Replacing the long-range repulsion in an acyclic C₁₂H₁₄ non-Kekulé diradical by a short-range lower bound

The molecule is C₁₂H₁₄, with the SMILES [CH2]C=CC(=C)C=CC([CH2])=CC=C. Its 12 carbons, numbered in that order, have one π orbital each, and the 11 bonds are 1–2–3–4–5, 6–7–8–9, 10–11–12, 4–6 and 8–10. The Hamiltonian is H = −t Σ hᵢⱼ + U Σ nᵢ↑nᵢ↓ + Σ Vᵢⱼ(nᵢ − 1)(nⱼ − 1), where hᵢⱼ = Σσ (c†ᵢσ cⱼσ + h.c.) hops along a bond. Here t = 2.4 eV and U = 11.26 eV. The geometry is idealized as flat, with bonds of 1.4 Å and 120° angles; 1–2–3–4, 2–3–4–6, 3–4–6–7, 4–6–7–8, 6–7–8–10, 7–8–10–11 and 8–10–11–12 are trans. The last sum has each pair of atoms once. At r Å apart, Vᵢⱼ is Ohno's form U/√(1 + (Ur/14.4)²) rounded to 0.01 eV, which at the shortest distances gives 7.59 eV at 1.40 Å, 5.25 eV at 2.425 Å and 4.68 eV at 2.80 Å.

E₀ is the lowest energy of this finite Pariser–Parr–Pople model with 12 π electrons. How much of the repulsion can a short-range model keep, while staying below it as an operator?

Bounds are rounded outwards (lower ones down, upper ones up), and the uniform repulsion W is rounded down. Errors come from the printed numbers.

Up to one-body terms the repulsion is ½Σᵢⱼ Vᵢⱼnᵢnⱼ, with Vᵢᵢ = U. Its rows for inequivalent atoms are:
atom 1: 11.26, 7.59, 5.25, 3.67, 3.28, 2.87, 2.31, 1.95, 1.92, 1.67, 1.47, 1.31
atom 2: 7.59, 11.26, 7.59, 5.25, 4.68, 3.67, 2.87, 2.31, 2.20, 1.95, 1.67, 1.47
atom 3: 5.25, 7.59, 11.26, 7.59, 5.25, 5.25, 3.67, 2.87, 2.77, 2.31, 1.95, 1.67
atom 4: 3.67, 5.25, 7.59, 11.26, 7.59, 7.59, 5.25, 3.67, 3.28, 2.87, 2.31, 1.95
atom 5: 3.28, 4.68, 5.25, 7.59, 11.26, 5.25, 4.68, 3.28, 2.77, 2.77, 2.20, 1.92
atom 6: 2.87, 3.67, 5.25, 7.59, 5.25, 11.26, 7.59, 5.25, 4.68, 3.67, 2.87, 2.31

Put xᵢ = nᵢ − 1, so that Σxᵢ = 0; all eigenvalues below are on such neutral vectors. If V − W is positive semidefinite on them, dropping ½x·(V − W)x can only lower the energy. This is Onsager's argument, and it leaves the repulsion W and a one-body potential. The simpler model's ground state, tried in the full H, also gives an upper bound. A uniform on-site W can be as large as V's least eigenvalue, 1.900 eV, whose charge pattern is (0.03, −0.13, 0.24, −0.47, 0.23, 0.39, −0.39, 0.47, −0.23, −0.24, 0.13, −0.03). With W = 1.9 eV, the dropped term's mean in H's numerical ground state is spread over V's eigenvectors as follows.

eigenvalue v | ⟨x²⟩ along it | ½(v − 1.9)⟨x²⟩
1.900 | 0.6901 | 0.000
2.140 | 0.5948 | 0.071
2.636 | 0.5794 | 0.213
3.024 | 0.5301 | 0.298
3.985 | 0.4793 | 0.500
5.504 | 0.3119 | 0.562
5.871 | 0.3199 | 0.635
6.178 | 0.1900 | 0.406
9.981 | 0.1240 | 0.501
14.375 | 0.0754 | 0.470
23.865 | 0.0276 | 0.303

A small semidefinite program then chooses, for each of three ranges, a W that is positive semidefinite on neutral vectors and makes that mean nearly least, and V − W ⪰ 0 is checked exactly after rounding. The table has one entry of each symmetry class where some W isn't 0.

atom or pair | V | W on-site | W up to one bond | W up to two bonds
1 | 11.26 | 5.94 | 6.75 | 8.34
2 | 11.26 | 0.15 | 4.10 | 6.24
3 | 11.26 | 3.83 | 3.53 | 6.08
4 | 11.26 | 0.14 | 4.76 | 4.82
5 | 11.26 | 4.22 | 6.48 | 5.16
6 | 11.26 | 2.48 | 3.19 | 5.00
1–2 | 7.59 | 0 | 2.12 | 3.87
2–3 | 7.59 | 0 | 0.69 | 2.61
3–4 | 7.59 | 0 | 1.31 | 2.12
4–5 | 7.59 | 0 | 2.15 | 1.45
4–6 | 7.59 | 0 | 1.23 | 2.07
6–7 | 7.59 | 0 | 0.43 | 1.54
1–3 | 5.25 | 0 | 0 | 1.50
2–4 | 5.25 | 0 | 0 | 0.18
3–5 | 5.25 | 0 | 0 | 0.18
3–6 | 5.25 | 0 | 0 | 0.86
4–7 | 5.25 | 0 | 0 | 0.33
5–6 | 5.25 | 0 | 0 | 0.08

Each interacting model's energy is certified by Barta's inequality in Lieb's cone of spin-reflection-positive states, in about 7.9 s. The best determinant found, which breaks spin symmetry with |n↑ − n↓| up to 0.62, gives −21.944 eV, which is 1.390 eV above the last row's upper bound. Errors are measured from that bound, as shares of this correlation energy.

W | largest eigenvalue of V − W | dropped term's mean in H's state | Σ⟨nᵢ↑nᵢ↓⟩ in the simpler model | E₀ ≥ | E₀ ≤ | lower bound's error
none (Hartree) | 23.87 | 7.687 | degenerate | −33.079 | – | 701%
uniform on-site | 21.97 | 3.959 | 2.43 | −28.079 | −22.291 | 341%
on-site | 21.46 | 2.861 | 2.22 | −26.688 | −22.676 | 241%
up to one bond | 16.67 | 1.235 | 2.09 | −24.700 | −23.168 | 98%
up to two bonds | 12.55 | 0.647 | 2.03 | −24.032 | −23.274 | 50%
all of V | 0.00 | 0.000 | 1.96 | −23.335 | −23.334 | –

Cutting V off in the fluctuations x, while keeping the one-body potential, isn't safe. Taking U alone or U and the bonds' Vᵢⱼ as W leaves least eigenvalues of −9.36 and −10.88 eV in V − W, and gives energies of about −13.411 and −27.325 eV, the first of which is above E₀.